Zero-point energy of singlet SiF₂ with the exact kinetic energy

In singlet SiF₂, let ρ₁ and ρ₂ be the vectors from the central Si to the two F atoms, in units of 1.609 Å, and θ the angle between them. Put uᵢ = 1/|ρᵢ|, zᵢ = 1 − uᵢ and d = cos θ + 0.188. With the commonest isotopes and the centre of mass removed, in cm⁻¹,

H = −0.3427(∇₁² + ∇₂²) − (0.4824∇₁ + 0.4824∇₂)² + V₁ + V₂ + 0.3427(u₁² + u₂²)(41400d² + 28400d³) + W,
Vᵢ = 311000zᵢ² − 385000zᵢ³ + 10000000zᵢ⁶,
W = 38000z₁z₂ − 13000(z₁u₁d + z₂u₂d).

The potential was fitted to B3LYP/def2-TZVPP gradients near equilibrium, except for the sixth powers, which were added to keep each Vᵢ above most of its quadratic term. The rounded numbers define H. Bound the lowest of its levels E₀ ≤ E₁ ≤ … with zero angular momentum and no exchange symmetry imposed. All claims are about this model, not about experiment.

Bounds, including any figure marked "at least", are rounded outwards (lower ones down, upper ones up), and the coefficients of inequalities in the safe direction. Gaps and percentages come from the printed bounds.

Three steps lead to a solvable operator below H. The term with the sum of gradients is the central Si atom's kinetic energy, which is nonnegative and is dropped. By Sturm's theorem Vᵢ ≥ 249000zᵢ². And completing squares, 38000z₁z₂ ≥ −19000(z₁² + z₂²) and −13000zᵢuᵢd ≥ −13200zᵢ² − 9400·0.3427uᵢ²d².

At zero angular momentum ψ depends only on the lengths ρᵢ and on c = cos θ, and on ρ₁ρ₂ψ each −∇ᵢ² acts as −∂²/∂ρᵢ² + uᵢ²L², with L² = −∂_c(1 − c²)∂_c. What is left therefore separates, since both bonds see the same angular operator L² + 32000d² + 28400d³. Its lowest levels λ are at least 174.34, 521.19 and 863.35, as found in Legendre polynomials with the potential among high degrees replaced by its minimum.

Each bond is then a Kratzer problem k(−∂²/∂ρ² + λu²) + Dz², with levels D(1 − g/n²) for g = D/k and n = v + ½ + √(g + λ + ¼), v = 0, 1, …. For Si–F, k = 0.3427 and D = 249000 − 19000 − 13200 = 216800, so g ≈ 632623 and the lowest has n − √g ≈ 0.609746 and an energy of at least 332.02. Adding the two bonds' energies at the same λ, for quanta (v₁, v₂, angular), gives E₀ ≥ 664.04 from (0, 0, 0), E₁ ≥ 901.06 from (0, 0, 1), E₂ ≥ 1134.62 from (0, 0, 2) and E₃ ≥ 1206.91 from (0, 1, 0) (300 ms).

That bound on E₀ is 344 under the best upper bound below, or 34% of E₀. In the best trial state below (uncertified), the central atom's kinetic energy accounts for 189 of it, the lowered stretching curves for 82 and the cross terms for 57; the other 16 is gained by relaxing the state.

Temple's inequality needs a bound on E₁ above E₀ ≈ 1007.9, and 901.06 is below it. Call the separable operator H₀. The levels of H₀ + t(H − H₀) rise with t, so a lower bound at one t holds at all larger t, and for H. If at some t a level's Ritz value is under the known bound on the next, Lehmann's method bounds that level and all lower ones from below. Starting from the separable state (0, 0, 2), with 520 functions (23 s):

t | known | Ritz value of the level beneath, at this t | new bounds
0.48 | E₂ ≥ 1134.62 | 1123.2 | E₁ ≥ 1123.1

Now take ρ₁^736.1 exp(−735ρ₁) ρ₂^736.1 exp(−735ρ₂) (1 − cos θ)^89(1 + cos θ)^60 times a polynomial in ρ₁, ρ₂ and cos θ. All integrals are rational multiples of its norm (3.6 s). The Ritz energy ε is an upper bound, and with E₁ ≥ 1123.1 and the variance σ², Temple's lower bound is ε − σ²/(1123.1 − ε), provided that the denominator is positive.

degree | functions | ε | σ² | Temple's bound | gap/E₀
0 | 1 | 1026.8 | 22280 | 795.4 | 23%
2 | 10 | 1010 | 2164 | 990 | 2.0%
4 | 35 | 1008.0 | 174.6 | 1006.4 | 0.16%
6 | 84 | 1007.926 | 10.69 | 1007.833 | 0.0092%
8 | 165 | 1007.9230 | 0.5399 | 1007.9182 | 0.00048%
10 | 286 | 1007.92281 | 0.02803 | 1007.92256 | 2.5×10⁻⁵%

So 1007.92256 ≤ E₀ ≤ 1007.92281 for singlet SiF₂. The harmonic frequencies of this H are 850.40, 837.16 and 336.44, and half their sum, 1012, is too high by at least 4.0. The best state has ⟨zᵢ⟩ = 0.00268 and ⟨d⟩ = −0.0020, uncertified.

Gaps and ratios use the printed bounds unless stated. Intermediate decimals and uncertified values are each rounded from full precision. The final lower bound is the row of degree 10.